Relaxation rate of a facilitated spin chain with additive rates

In equilibrium the sites of an infinite chain independently hold 0 or 1, with probabilities 1/4 and 3/4. Site i is redrawn at a rate equal to the number of the sets {i + 1} and {i + 2} that hold only 1's. Bound the generator's gap Δ.

All bounds are rounded outwards (lower ones down, upper ones up). The percentage width comes from the printed bounds, as does the percentage after “at least”, which is rounded down.

Minus the generator is H = Σhᵢ, where hᵢ = g(1 − average over site i), and the rate g depends on the context, which is written with a dot for that site. A site with 11 on its right is always mobile, so that string can spread to free any site, and only constants are invariant.

On 2 free sites (in parentheses) between fixed ones, the nonzero blocks of H are
(00,01,10,11)01: [[3,−3,0,0], [−1,4,0,−3], [0,0,3,−3], [0,−1,−1,2]]/4, eigenvalues 0, 1/2, 1, 3/2
(00,01,10,11)10: [[6,−3,−3,0], [−1,7,0,−6], [−1,0,4,−3], [0,−2,−1,3]]/4, eigenvalues 0, 1, 3/2, 5/2
(00,01,10,11)11: [[9,−6,−3,0], [−2,8,0,−6], [−1,0,7,−6], [0,−2,−2,4]]/4, characteristic polynomial x(x − 2)(2x² − 10x + 11), eigenvalues 0, (5 − √3)/2, 2, (5 + √3)/2
(01,11)00: [[3,−3], [−1,1]]/4, eigenvalues 0, 1

On 3 free sites, the slowest blocks of H are
(000,001,010,011,100,101,110,111)01: [[3,−3,0,0,0,0,0,0], [−1,7,0,−3,0,−3,0,0], [0,0,6,−3,0,0,−3,0], [0,−1,−1,8,0,0,0,−6], [0,0,0,0,3,−3,0,0], [0,−1,0,0,−1,5,0,−3], [0,0,−1,0,0,0,4,−3], [0,0,0,−2,0,−1,−1,4]]/4, characteristic polynomial x(2x − 1)(x − 1)(2x − 3)²(x − 2)(4x² − 14x + 7), eigenvalues 0, 1/2, (7 − √21)/4, 1, 3/2 (×2), …
(000,001,010,011,100,101,110,111)10: [[6,−3,−3,0,0,0,0,0], [−1,10,0,−6,0,−3,0,0], [−1,0,7,−3,0,0,−3,0], [0,−2,−1,9,0,0,0,−6], [0,0,0,0,6,−3,−3,0], [0,−1,0,0,−1,8,0,−6], [0,0,−1,0,−1,0,5,−3], [0,0,0,−2,0,−2,−1,5]]/4, characteristic polynomial x(x − 1)(2x − 3)(x − 2)(2x − 5)(8x³ − 56x² + 116x − 69), eigenvalues 0, 1, 1.04, 3/2, 2, …
(001,011,101,111)00: [[6,−3,−3,0], [−1,7,0,−6], [−1,0,4,−3], [0,−2,−1,3]]/4, eigenvalues 0, 1, 3/2, 5/2
(010,110)00: [[3,−3], [−1,1]]/4, eigenvalues 0, 1

A short certificate, checked exactly, is M = 0.6{h₁,h₂} + 0.4{h₂,h₃} + {h₁,h₃} + ΣᵢΣ_P aᵢ(P) g(P) Pᵢ ≥ 0, where h = Σg(P) P, with one projector P for each context:
context | g | a₁, a₂, a₃ | g − Σa
·01 | 1 | 0.3, −0.25, 0.41 | 0.54
·10 | 1 | 0.01, 0.1, 0.35 | 0.54
·11 | 2 | 0.8, 0.15, 0.51 | 0.54
The anticommutators have total weight 1 at each distance up to 2, as in H², and farther terms commute and have products ≥ 0. So the translates of M add up to at most H² − 0.54H, and Δ ≥ 0.54.

Upper bounds. A test function Σₓe^(ikx)uₓ gives Δ ≤ f/S, its Dirichlet form over its variance, per site. Below, [w] is 1 where the string w occurs and 0 elsewhere. For u = [000000] at k = 0, f sums probability × rate × |change|² over one direction of each move that contributes: 00000(1→0)01 9/65536 × 1/4 × 4; 00000(1→0)10 9/65536 × 1/4 × 1; 00000(1→0)11 27/65536 × 1/2 × 1; 10000(1→0)01 27/65536 × 1/4 × 1. S is the Fourier sum of the covariances at all distances, and both come from unrounded values. The best few distinct bounds from each length of string, with k the best multiple of π/2 or π/3 for each u:
u | mean | covariance at distance 0, 1, … | k | S | f | Δ ≤
[0] | 1/4 | 3/16 | 0 | 3/16 | 9/32 | 3/2
[00] | 1/16 | 15/256, 3/256 | 0 | 21/256 | 63/512 | 3/2
[10] | 3/16 | 39/256, −9/256 | π | 57/256 | 153/512 | 51/38
[000] | 1/64 | 63/4096, 15/4096, 3/4096 | 0 | 99/4096 | 63/2048 | 14/11
[100] | 3/64 | 183/4096, −9/4096, −9/4096 | π/2 | 201/4096 | 81/1024 | 108/67
[0000] | 1/256 | 255/65536, 63/65536, 15/65536, 3/65536 | 0 | 417/65536 | 63/8192 | 168/139
[00000] | 1/1024 | 0.000976, 0.000243, 0.0000601, 0.0000143, … | 0 | 1695/1048576 | 63/32768 | 672/565
[000000] | 1/4096 | 0.000244, 0.0000610, 0.0000152, 3.76×10⁻⁶, … | 0 | 6813/16777216 | 63/131072 | 896/757
Optimizing u on 2, 3, 7, 9 sites (2, 4, 64, 256 parameters, 0.5 s) gives Δ ≤ 1.34, 1.11, 0.860, 0.818.

Lower bounds. Let εₘ be the least nonzero level of m consecutive terms with the worst fixed boundary. Terms more than 2 apart commute, so their products are ≥ 0, and ‖h‖ ≤ 2. Squaring the block and adding its translates, as Knabe did, then gives Δ ≥ (mεₘ − 2² × 2)/(m − 2), which no length below makes positive. More flexibly, a semidefinite program makes Σᵢⱼhᵢhⱼ/(m − |i − j|) − γΣhᵢ/m + Y⊗1 − 1⊗Y ≥ 0 on the block, where Y acts on the excited states of m − 1 terms, within each class of strings that they connect. Over all translates Y cancels and only distant products are missing, so H² ≥ γH and Δ ≥ γ.
m | largest matrix | εₘ ≥ | that boundary | unknowns in Y | γ | seconds
3 | 8 | 1/2 | …01 | 19 | 0.606 | 0.03
4 | 16 | 1/2 | …01 | 91 | 0.684 | 0.05
5 | 32 | 1/2 | …01 | 395 | 0.716 | 0.1
6 | 64 | 1/2 | …01 | 1643 | 0.720 | 2
7 | 128 | 0.499999 | …01 | 6699 | 0.721 | 60
8 | 256 | 0.499999 | …01 | – | not run | 0.1

What mattered at m = 6. Each version of that inequality is limited by a worst block state (uncertified), whose products at distance 0, 1, … add up to about the best γ, in units of its energy. With Y = 0 it has 2, 3, 6, 20, 16, 53% of its energy on successive terms, whereas Y forces equal shares.
version | % of its energy in the leading contexts | products by distance | γ
Y = 0 | ·01: 76, ·10: 18, ·11: 6 | 1.056, −0.113, −0.617, 0.017, 0.005, 0.0002 | 0.347
no products beyond distance 2 | ·01: 50, ·11: 35, ·10: 15 | 1.352, 0.064, −0.770 | 0.645
full | ·01: 52, ·11: 35, ·10: 13 | 1.353, 0.077, −0.749, 0.027, 0.011, 0.002 | 0.720

So 0.721 ≤ Δ ≤ 0.818, a width of 12% of the upper bound. The level ε₈ ≤ 0.500001, with ≈0, ≈0, ≈0, ≈0, ≈0, ≈0, 50, 50% of its energy on successive terms, lies at least 30% below Δ: the ends put it inside the bulk gap.